A moment hierarchy for spins 3/2 on a 14-site fragment of the face-centred cubic lattice

All 14 sites have spin s = 3/2. H = Σ J Sᵢ·Sⱼ over 37 bonds:
J = 1 on 1–2, 1–5, 1–6, 2–3, 2–5, 2–6, 2–7, 2–8, 3–4, 3–7, 3–8, 3–9, 3–10, 4–9, 4–10, 5–6, 5–7, 5–11, 5–12, 6–8, 6–11, 6–12, 7–8, 7–9, 7–12, 7–13, 8–10, 8–12, 8–13, 9–10, 9–13, 9–14, 10–13, 10–14, 11–12, 12–13, 13–14
It has 2.7×10⁸ states and 8 site symmetries. Enclose its ground-state energy E₀.

Bounds are rounded outwards (lower ones down, upper ones up). Gaps and percentages come from the printed bounds.

Luttinger–Tisza. As a matrix, J + diag(μ) ⪰ 0 for μ = 1.65 on {1,4,11,14}, 2.29 on {2,3,12,13}, 2.34 on {5,6,9,10} and 2.5 on {7,8}. Then H + ½Σ μSᵢ² is a sum of squares, and E₀ ≥ −½Σ μ s(s+1) = −½(4×1.65×3.75 + 4×2.29×3.75 + 4×2.34×3.75 + 2×2.5×3.75) ≥ −56.475. With s² instead, unentangled states have ⟨H⟩ ≥ −33.885.

Or split H into solvable pieces and their symmetry images, and add up the minima. S(A) sums the spins on the sites A:
  (1/4) S(1,2,5,6)² ≥ 0; likewise S(3,4,9,10)², S(5,6,11,12)² and S(9,10,13,14)²
  (1/4) S(2,3,7,8)² ≥ 0; likewise S(7,8,12,13)²
  (1/4) S₅·S(1,7,11) ≥ −(1/4)×(3/2)×(9/2 + 1) = −33/16; likewise S₆·S(1,8,11), S₉·S(4,7,14) and S₁₀·S(4,8,14)
  (1/8) S(1,2,5)² ≥ (1/8)×(1/2)×(3/2) = 3/32 [8 images]
  (1/8) S(2,3,7)² ≥ (1/8)×(1/2)×(3/2) = 3/32; likewise S(2,3,8)², S(7,12,13)² and S(8,12,13)²
  (1/8) S(2,5,7)² ≥ (1/8)×(1/2)×(3/2) = 3/32 [8 images]
  (1/4) S₇·S(5,9) ≥ −(1/4)×(3/2)×(3 + 1) = −3/2; likewise S₈·S(6,10)
Pairs in several pieces get their full J: 1/2 + 2×1/4 = 1 on 1–2, 1–5, 2–3, 2–5, 2–7; 2×1/2 = 1 on 5–6, 7–8; 4×1/4 = 1 on 5–7 (and pairs equivalent by symmetry). Subtract the squares' s(s+1) terms, (27/2)×(15/4) = 405/8. So E₀ ≥ −4×33/16 + 8×3/32 + 4×3/32 + 8×3/32 − 2×3/2 − 405/8 = −60. Luttinger–Tisza's optimum would make 0.125 S(2,5,7)² ≈ 0.03, below its minimum.

From above, couple spins of sizes a and b to c (a ⊗ b → c), step by step. In a coupled state Sᵢ acts as gᵢS(A) (projection theorem), with g = 1 at first. Joining A to B adds the energy K times the product S(A)·S(B), where K = Σ J gᵢgⱼ over the bonds between them:
  Align S(1,7,11) to 9/2: g = 1/3.
  Align S(2,9,12) to 9/2: g = 1/3.
  Align S(3,6,13) to 9/2: g = 1/3.
  Align S(4,8,14) to 9/2: g = 1/3.
  S(1,7,11) with S₅, 9/2 ⊗ 3/2 → 3: product (12 − 24.75 − 3.75)/2 = −8.25, K = 3×1×(1/3) = 1, energy −8.25; g scales by (24.75 − 8.25)/12 = 11/8 and −3/8.
  S(2,9,12) with S(3,6,13), 9/2 ⊗ 9/2 → 5: product (30 − 24.75 − 24.75)/2 = −9.75, K = 6×1×(1/3)×(1/3) = 2/3, energy −6.5; g scales by 1/2 and 1/2.
  S(4,8,14) with S₁₀, 9/2 ⊗ 3/2 → 3: product (12 − 24.75 − 3.75)/2 = −8.25, K = 3×1×(1/3) = 1, energy −8.25; g scales by (24.75 − 8.25)/12 = 11/8 and −3/8.
  S(1,5,7,11) with S(4,8,10,14), 3 ⊗ 3 → 6: product (42 − 12 − 12)/2 = 9, K = 1×(11/24)×(11/24) = 121/576, energy 121/64; g scales by 1/2 and 1/2.
  S(1,4,5,7,8,10,11,14) with S(2,3,6,9,12,13), 6 ⊗ 5 → 1: product (2 − 42 − 30)/2 = −35, K = 18×1×(1/6)×(11/48) + 6×1×(−3/16)×(1/6) = 0.5, energy −17.5.
So E₀ ≤ −2×8.25 − 6.5 + 121/64 − 17.5 = −2471/64, with S = 1.

Matrix-product states of spin 1 keeping 10, 30, 100 and 300 multiplets (14 s) certify E₀ ≤ −41.270, −42.181, −42.428 and −42.446. From below, minimize ⟨H⟩ over moments that obey ⟨O†O⟩ ≥ 0 for O in a growing span of operators, and two commutator conditions that any ground state meets. Quadratics are Sᵢ·Sⱼ, Sᵢ×Sⱼ and the symmetric traceless tensors SᵢᵃSⱼᵇ (also with i = j). Gaps are relative to the best trial energy, −42.446:
  the identity and the 14 spins, which is Luttinger–Tisza with the best μ (22 moments, <0.1 s): E₀ ≥ −56.375, gap 33%
  + quadratics on the 37 bonds (326 moments, 0.2 s): E₀ ≥ −45.108, gap 6.3%
  + quadratics on 73 pairs within distance 2 (647 moments, 1 s): E₀ ≥ −44.179, gap 4.1%
  + quadratics on all 91 pairs (683 moments, 2 s): E₀ ≥ −44.048, gap 3.8%
  + ⟨[H, Sᵢ·Sⱼ×Sₖ]⟩ = 0 (683 moments, 2 s): E₀ ≥ −43.963, gap 3.6%
  + ⟨[O†, [H, O]]⟩ ≥ 0 (683 moments, 7 s): E₀ ≥ −43.789, gap 3.2%
So −3.1278 ≤ E₀/14 ≤ −3.0318. Entanglement gains at least −33.885 + 42.446 = 8.561, and the enclosure's width, 1.343, is 16% of that.

The quadratics gain 12.327 in reaching −44.048. That bound falls to −45.822 (14% of the gain lost) without Sᵢ·Sⱼ, falls to −52.844 (71% of the gain lost) without Sᵢ×Sⱼ and falls to −44.061 (under 1% of the gain lost) without the tensors.

Uncertified mean ⟨Sᵢ·Sⱼ⟩ in the last relaxation (trial state in brackets), for 44 of the 91 pairs:
  distance 1: −0.84 (−0.74) on 4 pairs like 1–2, −2.13 (−2.36) on 8 pairs like 1–5, −1.65 (−1.05) on 2 pairs like 2–3, −0.92 (−0.68) on 8 pairs like 2–5, −1.08 (−1.39) on 8 pairs like 2–7, 1.44 (1.79) on 2 pairs like 5–6, −1.90 (−1.73) on 4 pairs like 5–7
  distance 2: −1.13 (−1.57) on 4 pairs like 1–3
  distance 3: 1.24 (1.17) on 2 pairs like 1–4
  distance 4: 1.49 (1.23) on 2 pairs like 1–14
The pieces' gap of 41% arises as the trial state's unrounded correlations give 0.25 S(1,2,5,6)² ≈ 1.2 against 0, 0.25 S(2,3,7,8)² ≈ 1.1 against 0, 0.25 S₅·S(1,7,11) ≈ −1.61 against −2.0625, 0.125 S(1,2,5)² ≈ 0.46 against 3/32, 0.125 S(2,3,7)² ≈ 0.45 against 3/32, 0.125 S(2,5,7)² ≈ 0.45 against 3/32 and 0.25 S₇·S(5,9) ≈ −0.87 against −1.5.

With ⟨H⟩ at most the trial energy, quadratics and commutators certify that in any ground state ⟨Sᵢ·Sⱼ⟩, averaged over the 2 pairs like 5–6, is in [−1.14, 2.24], which leaves its sign open. Likewise S(S+1) ≤ 17.4, so the total spin is at most 3.